Delsarte–Yudin and Cohn–Woo three-point bounds for 31 particles on the sphere S⁶ with the logarithmic repulsion −ln r

N = 31 classical particles lie on the unit sphere in ℝ⁷, and r is the chord between two. The energy E sums −ln r over all 465 pairs, and E₀ is its minimum.

Bounds are rounded outwards (lower ones down, upper ones up). The percentages that pairs and triples leave or close come from the printed bounds.

With t = x·y = 1 − r²/2, a pair has f(t) = −½ ln(2 − 2t). The zonal polynomials of S⁶ are P₁ = t, P₂ = (7t² − 1)/6, P₃ = (3t³ − t)/2, P₄ = (33t⁴ − 18t² + 1)/16, … By the addition theorem, each structure factor S_k = 1 + (2/31) Σ_pairs P_k(t) is a sum of squares. For h = Σ c_k P_k,
E = 480.5 c₀ − 15.5 h(1) + Σ_pairs (f − h) + 15.5 Σ_(k≥1) c_k S_k,
so E₀ ≥ 480.5 c₀ − 15.5 h(1) if h ≤ f and c₁, c₂, … ≥ 0.

Where should h touch f? The uniform moments are ⟨t^j⟩ = 0, 1/7, 0, 1/21, … If S₁ to S_m vanished, a particle's 30 partners would have Σ t^j = 31⟨t^j⟩ − 1 = −1, 24/7, −1, 10/21, … up to j = m. Rule m, the Gauss or Radau quadrature for these sums, puts w partners at each root t of a polynomial. As f's derivatives are nonnegative, its Hermite interpolant there is an h ≤ f. Each has c_k ≥ 0, and proves E₀ ≥ 15.5 Σ w f. The last column is the rule's own 1 + Σ w P_(m+1)(t), which no real configuration can make negative. All entries are calculated from the unrounded t and w.
m | polynomial | t (w) | f(t) | lower bound | S_(m+1)
1 | 30t + 1 | −1/30 (30) | −0.3630 | −168.8 | −4.0
2 | (t + 1)(203t − 17) | −1 (3.24), 0.084 (26.76) | −0.6931, −0.3028 | −160.43 | −3.3
3 | 161t² + 42t − 17 | −0.481 (10.84), 0.220 (19.16) | −0.5428, −0.2225 | −157.288 | 0.30
At m = 4 the rule needs w = −0.41 at t = −1. Rule 3 has S₅ = 2.2, S₆ = 1.4, S₇ = 0.22, S₈ = 0.88, S₉ = 1.3, and nothing negative up to k = 16, so by duality those degrees add nothing.

For an explicit h of degree 3, round the nodes to −0.5, −0.5, 0.2, 0.2 (doubled where h is tangent). Calculated unrounded and shown to 5 decimals, f's divided differences are
order 0: −0.54931, −0.54931, −0.235, −0.235
order 1: 0.33333, 0.44901, 0.625
order 2: 0.16525, 0.25142
order 3: 0.1231
h = −0.54931 + 0.33333(t + 0.5) + 0.16525(t + 0.5)² + 0.1231(t + 0.5)²(t − 0.2)
= −0.34748 + 0.50474t + 0.26373t² + 0.1231t³
= −0.30981 + 0.54577 P₁ + 0.22605 P₂ + 0.08207 P₃.
Here f − h = (t + 0.5)²(t − 0.2)² f⁽⁴⁾(ξ)/24 ≥ 0, h(1) = 0.5441 and E₀ ≥ −157.30.

Could real particles follow rule 3? Call its shells A, B. The polynomials ℓ_a = Σ ℓ_ak P_k that are 1 on shell a and 0 on the others are 0.3137 − 1.428 P₁, 0.6863 + 1.428 P₁. Sums of their products would be uniform averages, so a pair in shell c, at t, would carry 31 Σ ℓ_ak ℓ_bk P_k(t)/n_k − ℓ_a(1)δ_bc − ℓ_b(1)δ_ac triangles with the other sides a and b, where n_k = 1, 7 counts harmonics. The table uses the unrounded t and ℓ.
ab on c | Gram determinant | count
AA on A | 0.085 | 0.94
AB on A | 0.591 | 8.9
BB on A | 0.626 | 10.26
AA on B | 0.591 | 5.036
AB on B | 0.626 | 5.805
BB on B | 0.876 | 12.355
The counts aren't all integers. About one particle, each of its B partners would see others at azimuthal cosines −0.556 (×5.805), 0.18 (×12.355), so (from the unrounded values) their structure factors on S⁵ would start 0, 0, 0.12, 0.84, 2.16, 0.95.

For three distinct particles x, y, z let u = x·y, v = x·z, p = y·z − uv and q = (1 − u²)(1 − v²). The zonal polynomials of the azimuths about x become Q₀ = 1, Q₁ = p, Q₂ = (6p² − q)/5, Q₃ = (8p³ − 3pq)/5, Q₄ = (80p⁴ − 48p²q + 3q²)/35, Q₅ = (24p⁵ − 20p³q + 3pq²)/7, … Averaged over triples, M_k[i, j] = 29⟨u^i v^j Q_k⟩ + ⟨u^(i+j) (1 − u²)^k⟩ is positive semidefinite, by the same addition theorem, and the Gram determinant requires q ≥ p². A semidefinite program adds this up to total degree D, and interval arithmetic verifies its bound.
D | moments | nearest shells t (w) with w > 0.06, uncertified | lower bound | seconds
6 | 22 | −0.48 (10.8), 0.22 (19.2) | no gain | 0.1
8 | 40 | −0.48 (10.8), 0.22 (19.2) | no gain | 0.4
10 | 66 | −0.48 (10.8), 0.22 (19.2) | no gain | 0.8
12 | 101 | −0.48 (10.8), 0.22 (19.2) | no gain | 1.8

The best of 1000 numerical descents has, numerically, 7 kinds of site, with t from −0.638 to 0.411. Its verified energy gives −157.288 ≤ E₀ ≤ −157.109. Random positions average −140.19, so the correlation energy (the amount that the upper bound saves) is 16.92. Pairs alone leave 1.1% of the correlation energy. Triples close 0% of that at D = 6, 0% at D = 8, 0% at D = 10 and 0% at D = 12, leaving 1.1%.